The vorticity at which a superconducting ring nucleates in a non-uniform field

The linearized Ginzburg–Landau operator H = (−i∇ − A)² − 16r² acts on the continuum ring 1/2 < r < 1, with ∂ψ/∂r = 0 at r = 1/2 and ∂ψ/∂r = −½ψ at r = 1. The field is B = 6 − 8r², in the hole too, plus a line of 2/3 flux quanta at the centre, so A_φ = (2/3)/r + 3r − 2r³. Which angular factor e^(imφ) has the lowest level E, and what is E?

Bounds are rounded outwards (lower ones down, upper ones up). Gaps come from the printed numbers.

The enclosed flux is Φ = 2/3 + 3r² − 2r⁴ quanta, and sector m has the potential (m − Φ)²/r² − 16r². Since 31/24 ≤ Φ ≤ 43/24, any m < 1 or m > 2 has a higher potential everywhere than the nearer of those two, and can't be lowest. Put r = 1/2 + ½x and call the radial function f(x). For f > 0 obeying the boundary conditions, a sector's lowest level lies within the range of Hf/f (Barta). When its numerator and denominator are expanded in x^j(1 − x)^(n − j), with n the larger degree, Hf/f is a weighted mean of the ratios of their coefficients. Numerical solutions suggest separating the sectors at −8.2.

m = 2: Hf = [−(576 + 1152x + 576x²)f″ − (576 + 576x)f′ − (287 + 3120x + 2880x² + 1896x³ + 1050x⁴ + 144x⁵ − 144x⁶ − 72x⁷ − 9x⁸)f]/(144 + 288x + 144x²), with f′(1) = −(1/4)f(1) and f′(0) = 0.
  f = 14 + 11x² − 11x³ + 3x⁴ − x⁵, f′ = 22x − 33x² + 12x³ − 5x⁴,
  Hf/f = (−16690 − 43680x + 5483x² − 37547x³ − 14649x⁴ + 14135x⁵ + 5802x⁶ + 8166x⁷ + 2040x⁸ − 174x⁹ − 117x¹⁰ − 27x¹¹ − 45x¹² − 9x¹³)/(2016 + 4032x + 3600x² + 1584x³ − 1152x⁴ − 864x⁵ + 144x⁶ − 144x⁷).
The ratios are −16690/2016 ≈ −8.28, −260650/30240 ≈ −8.62, −1820497/209232 ≈ −8.70, −7633454/883872 ≈ −8.64, −21631504/2541168 ≈ −8.51, −44004256/5244480 ≈ −8.39, −66339332/7982640 ≈ −8.31, −75138040/9060768 ≈ −8.29, −63884624/7658928 ≈ −8.34, −40151168/4755168 ≈ −8.44, −18036864/2104704 ≈ −8.57, −5441024/627840 ≈ −8.67, −976384/112896 ≈ −8.65, −77312/9216 ≈ −8.39, all below −8.2.

m = 1: Hf = [−(576 + 1152x + 576x²)f″ − (576 + 576x)f′ − (527 + 1968x + 2880x² + 2472x³ + 1194x⁴ + 144x⁵ − 144x⁶ − 72x⁷ − 9x⁸)f]/(144 + 288x + 144x²).
  f = 18 + 9x² − 5x³ − 2x⁴, f′ = 18x − 15x² − 8x³,
  Hf/f = (−19854 − 49248x − 20295x² − 1397x³ − 18086x⁴ − 6504x⁵ + 9966x⁶ + 10914x⁷ + 4566x⁸ + 216x⁹ − 567x¹⁰ − 189x¹¹ − 18x¹²)/(2592 + 5184x + 3888x² + 1872x³ − 432x⁴ − 1296x⁵ − 288x⁶).
The ratios are −19854/2592 ≈ −7.66, −287496/36288 ≈ −7.92, −1872387/231984 ≈ −8.07, −7280867/896112 ≈ −8.12, −18897584/2329776 ≈ −8.11, −34613092/4292784 ≈ −8.06, −46018940/5742288 ≈ −8.01, −44845996/5610384 ≈ −7.99, −31802576/3966192 ≈ −8.02, −15960064/1974096 ≈ −8.08, −5339456/654912 ≈ −8.15, −1053760/129600 ≈ −8.13, −90496/11520 ≈ −7.86, all above −8.2.

So the ground state has m = 2. Polynomials fitted to flatten Hf/f about the numerical energies, checked exactly, for it and for m = 1, which lies about 0.458 higher:
degree | E ≥ | E ≤ | m = 1 level ≥ | ≤ | E's gap/splitting | seconds
3 | −8.80 | −7.90 | −8.7 | −7.6 | 2.0 | 0.01
4 | −8.77 | −8.16 | −8.12 | −7.92 | 1.3 | 0.02
6 | −8.502 | −8.471 | −8.035 | −8.023 | 0.068 | 0.02
8 | −8.4886 | −8.4859 | −8.02945 | −8.02878 | 0.0059 | 0.03
11 | −8.487306 | −8.487282 | −8.0291158 | −8.0291126 | 5.2e-5 | 0.04
15 | −8.487294419 | −8.487294379 | −8.0291142121 | −8.0291142086 | 8.7e-8 | 0.07

The candidate sectors' lowest levels are about −8.029 (m = 1) and −8.487 (m = 2).

The lowest sector as B is scaled, with the flux line fixed:
factor | m | lower | upper
0.3 | 1 | −8.7675 | −8.7674
0.55 | 1 | −8.6940 | −8.6939
0.85 | 1 | −8.3268 | −8.3267
1 | 2 | −8.4873 | −8.4872
1.1 | 2 | −8.5885 | −8.5884
So E is lower at factor 1 than at 0.85, although the field is stronger.